Barta's bound for the XXZ model on a polyhedron of 12 triangles and 4 quadrilaterals

For 12 spins 1/2, H = Σ (−SᵢˣSⱼˣ − SᵢʸSⱼʸ + 0.5 SᵢᶻSⱼᶻ) over 26 bonds: the path 1–2–…–12, 1–3, 1–6, 2–6, 2–9, 3–5, 3–6, 3–12, 4–6, 5–11, 7–9, 7–11, 8–11, 9–11, 9–12, 10–12. Bound the lowest energy E with total Sᶻ = 0, and the step from E to the lowest energy with Sᶻ = 1.

Bounds are rounded outwards (lower ones down, upper ones up) unless marked “about”, and the stars' minima are rounded down. Errors and the step's range come from the printed bounds.

Every exchange element is −1/2, though the graph has odd loops, so E ≥ min Hψ/ψ for any ψ > 0 on the 924 configurations with 6 spins down. If a counts antiparallel bonds, ψ = 1 has Hψ/ψ = 3.25 − 0.75a. As a is at most 18 and averages 26×2×6×6/(12×11) = 156/11, −10.25 ≤ E ≤ −7.386.

Take ψ = tᵃ with t = 1.14. Exchanging an antiparallel bond's spins adds −½t^(the change in a) to the diagonal energy. The worst configuration at each a:
a | configurations | down spins of the worst | Hψ/ψ
18 | 24 | {1,3,5,7,9,10} | −1.25 − ½(8t⁻¹ + 10t⁻²) ≥ −8.607
17 | 72 | {1,3,4,7,9,10} | −1 − ½(2t + 3 + 6t⁻¹ + 6t⁻²) ≥ −8.580
16 | 144 | {2,3,5,6,8,10} | −0.75 − ½(4t² + 12t⁻¹) ≥ −8.613
15 | 208 | {1,4,6,7,9,10} | −0.5 − ½(3t² + 6t + 3 + 2t⁻¹ + t⁻²) ≥ −8.632
14 | 196 | {2,4,6,7,9,10} | −0.25 − ½(6t² + 8t) ≥ −8.709
13 | 112 | {1,4,6,7,8,9} | −½(t⁴ + t³ + 3t² + 4t + 2 + t⁻¹ + t⁻²) ≥ −7.638
12 | 74 | {2,4,6,7,8,9} | 0.25 − ½(2t⁴ + 2t³ + 4t² + 4t) ≥ −7.800
11 | 40 | {1,3,4,6,7,8} | 0.5 − ½(3t⁴ + 2t³ + 2t² + 2t + 2) ≥ −6.955
10 | 28 | {1,2,6,7,8,9} | 0.75 − ½(4t⁴ + 4t³ + 2t²) ≥ −6.891
9 | 16 | {1,2,3,5,6,7} | 1 − ½(2t⁶ + t⁴ + t³ + 2t² + 2t + t⁻¹) ≥ −5.659
8 | 8 | {1,2,3,4,6,7} | 1.25 − ½(2t⁶ + 2t⁴ + 2t² + 2t) ≥ −5.074
4 | 2 | {1…6} | 2.25 − ½(4t⁸) ≥ −3.456
So E ≥ −8.709. Raising t worsens the row a = 14, and lowering it a = 16. Numerically, those values of a hold 14% and 26% of the true state's weight.

For comparison, a star of d bonds with Sᶻ = m has its lowest level at −Δ/4 − ½√((d+1)²/4 + (Δ² − 1)m²) if |m| ≤ (d − 1)/2, where Δ = 0.5 is the zz coupling. Its polarized states, at Δd/4, lie higher. H is half the sum of the stars of 3, 4 and 6 bonds around every site, with the minima −0.125 − 4/4, −0.125 − ½√(2.5² − 0.75×0.5²) and −0.125 − ½√(3.5² − 0.75×0.5²), so E ≥ ½(−4×1.125 − 4×1.357 − 4×1.862) = −8.688.

The eigenvector certifies −8.00357 ≤ E ≤ −8.00356. Barta's and Rayleigh's bounds, each optimized, with parameters counted after symmetry and errors relative to that upper end:
  tᵃ (1 parameter): −8.656 (8.2%) and −7.913 (1.1%)
  a factor per bond (5 parameters): −8.356 (4.4%) and −7.972 (0.39%)
  + pairs at distance 2 (12 parameters): −8.213 (2.6%) and −7.9994 (0.052%)
  + all pairs (12 parameters): −8.213 (2.6%) and −7.9994 (0.052%)
Rayleigh's best t is about 1.206, and at its unrounded value Barta's bound is about −9.4.

With 5 spins down, such functions give [−7.851, −7.7073]. So by them alone the step lies between −7.851 + 7.9994 = 0.1484 and −7.7073 + 8.213 = 0.5057. That sector's eigenvector certifies [−7.70953, −7.70952], and the two eigenvectors narrow the difference to [0.29403, 0.29405].